Umbrella motion of diiodoborane

Let x measure the pyramidal distortion at B in diiodoborane (SMILES IBI), as mass-weighted distance from planarity along a relaxed path, in units of 0.92 √u Å. In cm⁻¹, on the whole line,

H = −19.9 d²/dx² + V, V = 5254x² − 2050x⁴ + 456x⁶.

V was fitted to MP2/def2-TZVPP energies for |x| ≤ 1.5 (rms error 10 cm⁻¹); the rounded numbers define H. Bound the lowest even and odd levels, E₀ and E₁, and their difference δ. All claims are about this model, not about experiment.

Bounds, including derived ones and any figure marked "at most", are rounded outwards (lower ones down, upper ones up). Widths, ratios and the percentage come from the printed numbers.

V has a single minimum, at x = 0, with harmonic quantum 646.7. A tangent to V as a function of x² is an oscillator that lies under it:

V ≈ −0.43 + 2950.19x² + (0.0848 + 456x²)(x² − 2.2479)².

Dropping the last term gives E₀ ≥ 241.8, from −0.43 + √(19.9·2950.19). That falls short of the best upper bound below by 24% of the zero-point energy, 317.5. The tangent at x² = 2.248 gives E₁ ≥ 726.0, from −0.89 + 3√(19.9·2950.39).

Bazley and Fox keep part of what was dropped: R² ≥ RPR for any projector P. For that take

V = −3948.224 + 4499.12x² + (503.6 + 456x²)(x² − 2.8)².

Its oscillator has states |n⟩ at −3948.224 + 299.220(2n + 1), and R = x² − 2.8 has ⟨n|R|n⟩ = 0.03325(2n + 1) − 2.8 and ⟨n + 2|R|n⟩ = 0.03325√((n + 1)(n + 2)). The rest of V is 503.6R² + 456(xR)². With P on the first N states of a given parity (in the last square, on x times those), only finitely many levels move. For N = 1, R|0⟩ = −2.767|0⟩ + 0.04703|2⟩ and xR|1⟩ = −0.4924|0⟩ − 0.6706|2⟩ + 0.02971|4⟩, so the even block is

[316.6, 85.1, −6.7; 85.1, −2245.9, −9.1; −6.7, −9.1, −1254.8],

with lowest eigenvalue at least −2249; the first unmoved even level is −58.37. The smaller of the two bounds E₀, and is still below the tangent bound. Upper ends in the table are Ritz values in the same N + 2 states.

N | E₀ | E₁ | δ | width/final δ | time
1 | [−2249, 318] | [−1673, 941] | [−1991, 3190] | 8.3 | 6 ms
2 | [−910, 318] | [−347, 941] | [−665, 1851] | 4.0 | 7 ms
3 | [317.448, 317.487] | [936.7, 940.5] | [619.2, 623.1] | 0.0063 | 10 ms
4 | [317.486929, 317.486995] | [940.44710, 940.44747] | [622.96010, 622.96055] | 7.2×10⁻⁷ | 10 ms
5 | [317.4869932, 317.4869943] | [940.4474607, 940.4474676] | [622.96046, 622.96048] | 3.2×10⁻⁸ | 10 ms

The two brackets separate at N = 3. At N = 2 the lower bound on E₀ is off by at most 1300 and the upper one by at most 0.52. The last row also gives E₂ in [1539.0388, 1539.0399] and E₃ in [2112.6731, 2112.6754]. So the fundamental of diiodoborane is 0.9633 times the harmonic one, and the next spacing, in [598.5913, 598.5925], is provably smaller than δ.

With the same V and other masses, and R chosen afresh for each:

change | kinetic coefficient | N | E₀ | δ | lower end/622.96046
D for H throughout | 15.2 | 6 | [278.122, 278.123] | [547.09, 547.10] | 0.878
T for H throughout | 13.2 | 7 | [259.464, 259.465] | [511.00, 511.01] | 0.820

Gaps and ratios use the printed bounds unless stated. Intermediate decimals and uncertified values are each rounded from full precision. The final bounds are the row N = 5, and the worked block is the row N = 1.